Density-matrix bounds for BeH₂⁻ as its Be–H bonds stretch, (5e, 6o)

The model geometry is C2v, with these bond lengths in Å: each Be–H 1.41. Angle: H1–Be–H2 127°. From there Be–H1 and Be–H2 are set to r = 1.2, 1.41, 1.7, 2, 2.4, 2.8 and 3.5 Å, the pieces moving rigidly. At each point H is the Coulomb Hamiltonian of 5 electrons in the 6 natural orbitals of a ²A₁ CASSCF/cc-pVTZ solution, with 1 inner orbital (1 a₁) kept full. This finite model is defined by its integrals in double precision, and its lower bounds say nothing about the continuum.

Orbitals at 1.41 Å (C2v labels; main atomic weights):
1 (a₁): σ(Be–H); H 1s 61%, Be 2s 36%
2 (b₂): σ(Be–H); H 1s 85%, Be 2p 14%
3 (a₁): on Be; Be 2p 51%, Be 2s 29%, non-valence 13%
4 (a₁): σ*(Be–H); Be 2s 32%, Be 2p 31%, H 1s 30%
5 (b₂): σ*(Be–H); Be 2p 79%, H 1s 14%
6 (b₁): Be 2pπ

E(r) is H's lowest doublet eigenvalue, in millihartree (mEh) from −15.734 hartree. The correlation energy will mean its depth below Φ, the high-spin determinant of these orbitals with most weight in that state. How do the lower bounds hold up along this path, and what do they prove about its shape?

Energy bounds are rounded outwards (lower ones down, upper ones up). The gaps and percentages that follow come from the printed numbers.

⟨H⟩ is linear in the one- and two-electron density matrices (the moments), so its minimum under conditions that every state obeys is a lower bound, here certified in interval arithmetic. The minimizing moments are called the optimum. With annihilators a, occupations n = a†a and their total N, ⟨B†B⟩ ≥ 0 for any linear combination B of monomials aa (D), a†a† (Q) or a†a (G). For aaa (T1) or a†aa (T2), the three-electron terms cancel in ⟨B†B + BB†⟩ ≥ 0. With S_z = S = 1/2, the sum rules are ⟨X(N↑ − 3)⟩ = ⟨X(N↓ − 2)⟩ = ⟨XS₊⟩ = 0 for X = 1 or a†a.

Full CI gives the trial state Ψ (²A₁), which is numerically exact, so the gaps below are the lower bounds' own slack.
r | natural occupations | weight of Φ | correlation energy | E ≤
1.2 Å | 1.98 1.98 1.00 0.02 0.01 0.01 | 0.98 | 27.6 | −4.575
1.41 Å | 1.98 1.98 1.00 0.02 0.02 0.01 | 0.98 | 29.5 | −29.135
1.7 Å | 1.97 1.96 1.00 0.04 0.03 0.00 | 0.97 | 36.0 | −10.905
2 Å | 1.95 1.94 1.00 0.06 0.04 0.02 | 0.94 | 46.0 | 24.635
2.4 Å | 1.91 1.90 1.00 0.09 0.07 0.03 | 0.89 | 63.9 | 68.623
2.8 Å | 1.88 1.85 1.00 0.11 0.11 0.05 | 0.83 | 84.0 | 99.774
3.5 Å | 1.87 1.80 1.01 0.16 0.09 0.08 | 0.78 | 95.1 | 128.380

Lower bounds, with each gap as a share of the correlation energy:
r | DQ | DQG | DQG+T1 | DQG+T1+T2
1.2 Å | −23.11 (67%) | −6.221 (6.0%) | −4.815 (0.87%) | −4.583 (0.029%)
1.41 Å | −45.95 (57%) | −30.834 (5.8%) | −29.372 (0.80%) | −29.142 (0.024%)
1.7 Å | −27.96 (47%) | −12.650 (4.8%) | −11.168 (0.73%) | −10.914 (0.025%)
2 Å | −0.2 (54%) | 22.08 (5.6%) | 23.983 (1.4%) | 24.613 (0.048%)
2.4 Å | 32.6 (56%) | 65.16 (5.4%) | 67.507 (1.7%) | 68.590 (0.052%)
2.8 Å | 38.4 (73%) | 94.40 (6.4%) | 97.773 (2.4%) | 99.719 (0.065%)
3.5 Å | 38.4 (95%) | 120.40 (8.4%) | 125.65 (2.9%) | 128.309 (0.075%)
mean seconds | 0.2 | 0.3 | 0.5 | 2.4

Next is the DQG optimum, uncertified. An eigenvalue is the least value of a condition's mean square over B with coefficients of norm 1 (– if above −10⁻⁵).
r | DQG gap | largest difference from Ψ's occupations | T1 eigenvalue | T2 eigenvalue | gap closed by T1
1.2 Å | 1.646 | 0.0034 | −0.0034 | −0.0048 | 85%
1.41 Å | 1.699 | 0.0032 | −0.0028 | −0.0050 | 86%
1.7 Å | 1.745 | 0.0035 | −0.0028 | −0.0057 | 85%
2 Å | 2.555 | 0.012 | −0.0062 | −0.013 | 74%
2.4 Å | 3.463 | 0.020 | −0.0098 | −0.017 | 68%
2.8 Å | 5.374 | 0.030 | −0.016 | −0.032 | 63%
3.5 Å | 7.98 | 0.062 | −0.025 | −0.047 | 66%

At 1.41 Å, Ψ has the leading weights |221000⟩ 0.978, |111110⟩ 0.0075, |201200⟩ 0.0035 (digits are occupations of that point's natural orbitals, in order). The DQG optimum violates T1, for example on orbitals 1, 2 [σ(Be–H)], 4, 5 [σ*(Be–H)] and 6 [Be 2pπ]. Take B₁ = a₆↓a₅↑a₁↑ and B₂ = a₆↓a₄↑a₂↑ (braces are anticommutators).
rounded mean of | Ψ | DQG
{B₁†, B₁} = n₁↑n₅↑n₆↓ + (1−n₁↑)(1−n₅↑)(1−n₆↓) = 1 − n₁↑ − n₅↑ − n₆↓ + n₁↑n₅↑ + n₁↑n₆↓ + n₅↑n₆↓ | 0.0043 | 0.0027
{B₂†, B₂} = n₂↑n₄↑n₆↓ + (1−n₂↑)(1−n₄↑)(1−n₆↓) | 0.0047 | 0.0027
{B₁†, B₂} = [n₆↓ + (1−n₆↓)]a†₁↑a†₅↑a₄↑a₂↑ = a†₁↑a†₅↑a₄↑a₂↑ | 0.0044 | 0.0038
In the last column the cross term's size exceeds the Cauchy–Schwarz limit √(0.0027×0.0027) = 0.0027. For B = B₁ − B₂, ⟨B†B + BB†⟩ = 0.0027 + 0.0027 − 2×0.0038 = −0.0022, against 0.0002 in Ψ. Alone, this 2×2 block gives E ≥ −30.700, closing 7.9% of the gap.

That optimum also violates T2, for example on orbitals 1, 2 [σ(Be–H)] and 4, 5 [σ*(Be–H)]. Take B₁ = a†₂↑a₅↑a₁↓ and B₂ = a†₁↑a₄↑a₁↓.
rounded mean of | Ψ | DQG
{B₁†, B₁} = n₁↓(1−n₂↑)n₅↑ + (1−n₁↓)n₂↑(1−n₅↑) = n₂↑ − n₁↓n₂↑ + n₁↓n₅↑ − n₂↑n₅↑ | 0.0075 | 0.0058
{B₂†, B₂} = (1−n₁↑)n₁↓n₄↑ + n₁↑(1−n₁↓)(1−n₄↑) | 0.0043 | 0.0006
{B₁†, B₂} = −[n₁↓ + (1−n₁↓)]a†₁↑a†₅↑a₄↑a₂↑ = −a†₁↑a†₅↑a₄↑a₂↑ | −0.0044 | −0.0038
In the last column the cross term's size exceeds the Cauchy–Schwarz limit √(0.0058×0.0006) = 0.0019. For B = B₁ + 2B₂, ⟨B†B + BB†⟩ = 0.0058 + 4×0.0006 − 4×0.0038 = −0.0070, against 0.0071 in Ψ. Alone, this 2×2 block gives E ≥ −30.811, closing 1.4% of the gap.

At 3.5 Å, where the DQG gap is largest in mEh, Ψ has the leading weights |221000⟩ 0.783, |211100⟩ 0.081, |021002⟩ 0.028. The DQG optimum violates T1, for example on orbitals 2 [σ(Be–H)] and 3, 4 [σ*(Be–H)]. For B = a₄↑a₃↑a₂↑, {B†, B} = n₂↑n₃↑n₄↑ + (1−n₂↑)(1−n₃↑)(1−n₄↑) = 1 − n₂↑ − n₃↑ − n₄↑ + n₂↑n₃↑ + n₂↑n₄↑ + n₃↑n₄↑ has the mean 0.003 in Ψ, but −0.010 in that optimum. Alone, this inequality gives E ≥ 120.53, closing 1.6% of the gap.

That optimum also violates T2, for example on orbitals 5 [Be 2p] and 6 [Be 2pπ]. For B = a†₆↓a₆↑a₅↓, {B†, B} = n₅↓n₆↑(1−n₆↓) + (1−n₅↓)(1−n₆↑)n₆↓ = n₆↓ + n₅↓n₆↑ − n₅↓n₆↓ − n₆↑n₆↓ has the rounded mean 0.000 in Ψ, but −0.006 in that optimum. Alone, this inequality gives E ≥ 120.44, closing 0.5% of the gap.

One point's lower bound and another's upper bound enclose E(3.5 Å) − E(1.41 Å), which the trial energies put at 157.515.
conditions | at least | at most | width over that
DQG | 120.40 − (−29.135) = 149.535 | 128.380 − (−30.834) = 159.214 | 6.1%
DQG+T1 | 125.65 − (−29.135) = 154.785 | 128.380 − (−29.372) = 157.752 | 1.9%
DQG+T1+T2 | 128.309 − (−29.135) = 157.444 | 128.380 − (−29.142) = 157.522 | 0.050%
DQ proves that 1.41 Å is the lowest of these points in this orbital space.